Cutting a C₂₀H₁₄ hydrocarbon with four hexagons into fragments: lower bounds in the Hubbard model

The molecule is C₂₀H₁₄, with the SMILES C=C1C=CC=C2C1=CC(=C)C1=CC3=CC=CC=C3C=C12. Its 20 carbons, numbered in that order, have one π orbital each, and the 23 bonds are 1–2–…–10, 11–12–…–20, 2–7, 6–20, 9–11, 11–20 and 13–18. The Hamiltonian is H = −t Σ hᵢⱼ + U Σ nᵢ↑nᵢ↓, where hᵢⱼ = Σσ (c†ᵢσ cⱼσ + h.c.) hops along a bond. Here t = 1 and U = 2, so energies are in units of t.

We bound E₀, the lowest energy of this finite lattice model with 20 π electrons, using interacting pieces of at most six atoms.

Bounds are rounded outwards (lower ones down, upper ones up), unless marked “about”. Gaps and percentages come from the printed numbers.

From above, the best determinant found, which breaks spin symmetry with |n↑ − n↓| up to 0.69, gives −17.274 and a matrix-product state of bond dimension 300 gives E₀ ≤ −18.499, with a hopping energy of −25.6. For a lower bound, put xᵢ = nᵢ − 1 and qᵢ = xᵢ²/2. Since Σxᵢ = 0, the on-site terms equal 2Σqᵢ. If H is cut into pieces, E₀ is at least the sum of their lowest eigenvalues, each taken over all electron numbers N and spins S (Anderson's bound).

Start with the bonds. Each term is shared equally among those of the 23 pieces that contain it. Like pieces share a row.

piece | how many | N, S | energy ≥
−h₁₂ + 2q₁ + (2/3)q₂ | 2 | 2, 0 | −1.4416
−h₂₃ + (2/3)q₂ + q₃ | 10 | 2, 0 | −1.6263
−h₂₇ + (2/3)(q₂ + q₇) | 6 | 2, 0 | −1.6943
−h₃₄ + q₃ + q₄ | 5 | 2, 0 | −1.5616

So E₀ ≥ −2×1.4416 − 10×1.6263 − 6×1.6943 − 5×1.5616 = −37.1200. The pieces' ground states disagree: ⟨q₂⟩ is 0.171 in {1, 2} but 0.209 in {2, 7} (the trial state has 0.190). Moving a little of a term to the piece where it contributes the higher energy raises the sum.

The next table tunes the shares, then adds a free-electron piece that spans the whole graph (its minimum is −Σ|one-electron levels|), and then lets overlapping pieces trade terms Sᵢ·Sⱼ, xᵢxⱼ and longer hops that cancel in the sum. A piece that lies inside a larger one is dropped. A linking piece is a bond that those rings miss, with its neighbours if that makes at most six.

pieces | how many | atoms in each | equal | tuned | free piece | trades | gap/hopping energy | seconds
bonds | 23 | 2 | −37.12 | −37.08 | −24.69 | −24.69 | 24% | 4.1
stars (an atom and its neighbours) | 18 | 3–4 | −22.76 | −20.90 | −20.80 | −20.75 | 8.8% | 4.5
connected triples | 34 | 3 | −25.50 | −24.17 | −22.03 | −21.95 | 13% | 12
hexagons with linking pieces | 6 | 4–6 | −22.52 | −21.70 | −20.67 | −20.46 | 7.7% | 12
connected sets of four | 57 | 4 | −25.76 | −20.76 | −20.66 | −20.05 | 6.1% | 59
bonds with all their neighbours | 21 | 4–6 | −22.82 | −20.46 | −20.37 | −19.35 | 3.3% | 63

For the bonds with all their neighbours, the three steps remove 55%, 2% and 24% of the equal shares' gap. The connected sets of four end above the hexagons with linking pieces, although the latter have up to six atoms. Without the free piece, the tuned bonds do worse than simply dropping U, which gives about −27.06.

Here is a whole certificate on the hexagons with linking pieces, with the shares from the column “free piece” rounded. A piece's slack is its mean in the trial state less its bound.

piece | copies | N, S | energy ≥ | slack
−0.9h₁₂ − 0.6(h₂₃ + h₂₇) + 2q₁ + 2.1q₂ − 0.1q₃ + 0.2q₇ | 1 | 4, 1 | −1.722 | 0.124
−0.3h₂₃ − h₃₄ − 0.9h₄₅ − 0.5h₅₆ − 0.1h₆₇ − 0.1q₂ + 2.1q₃ + 2(q₄ + q₅) + 1.1q₆ | 1 | 6, 0 | −2.320 | 0.186
−0.3(h₆₇ + h₈₉) − 0.2h₆,₂₀ − 0.6h₇₈ + 0.9q₆ + 1.8q₇ + 2.1q₈ − 0.1q₉ + 0.4q₂₀ | 1 | 4, 0 or 6, 0 | −0.976 | 0.416
−0.5h₈₉ − 0.9h₉,₁₀ − 0.6h₉,₁₁ − 0.1q₈ + 2.1q₉ + 2q₁₀ + 0.1q₁₁ | 1 | 3, 1/2 or 5, 1/2 | −1.643 | 0.130
−0.6h₁₁,₁₂ − 0.4(h₁₁,₂₀ + h₁₂,₁₃ + h₁₈,₁₉) − 0.2h₁₃,₁₈ − 0.5h₁₉,₂₀ + 1.9q₁₁ + 2(q₁₂ + q₁₉) + 0.9q₁₃ + 0.8q₁₈ + 1.6q₂₀ | 1 | 6, 0 | −1.647 | 0.519
−0.5(h₁₃,₁₄ + h₁₇,₁₈) − 0.2h₁₃,₁₈ − 0.9(h₁₄,₁₅ + h₁₆,₁₇) − h₁₅,₁₆ + 1.1q₁₃ + 2(q₁₄ + q₁₅ + q₁₆ + q₁₇) + 1.2q₁₈ | 1 | 6, 0 | −3.245 | 0.283
−0.1(h₁₂ + h₂₃ + h₄₅ + h₉,₁₀ + h₁₄,₁₅ + h₁₆,₁₇) − 0.4(h₂₇ + h₇₈ + h₉,₁₁ + h₁₁,₁₂) − 0.5(h₅₆ + h₁₃,₁₄ + h₁₇,₁₈ + h₁₉,₂₀) − 0.6(h₆₇ + h₁₁,₂₀ + h₁₂,₁₃ + h₁₃,₁₈ + h₁₈,₁₉) − 0.8h₆,₂₀ − 0.2h₈₉ | 1 | free | −9.204 | 0.601

So E₀ ≥ −1.722 − 2.320 − 0.976 − 1.643 − 1.647 − 3.245 − 9.204 = −20.757. The slacks add up to 2.259, which is this certificate's gap up to rounding, and 27% of that lies in the free piece. The best entry in the table of all the cuts gives −19.35 ≤ E₀ ≤ −18.499.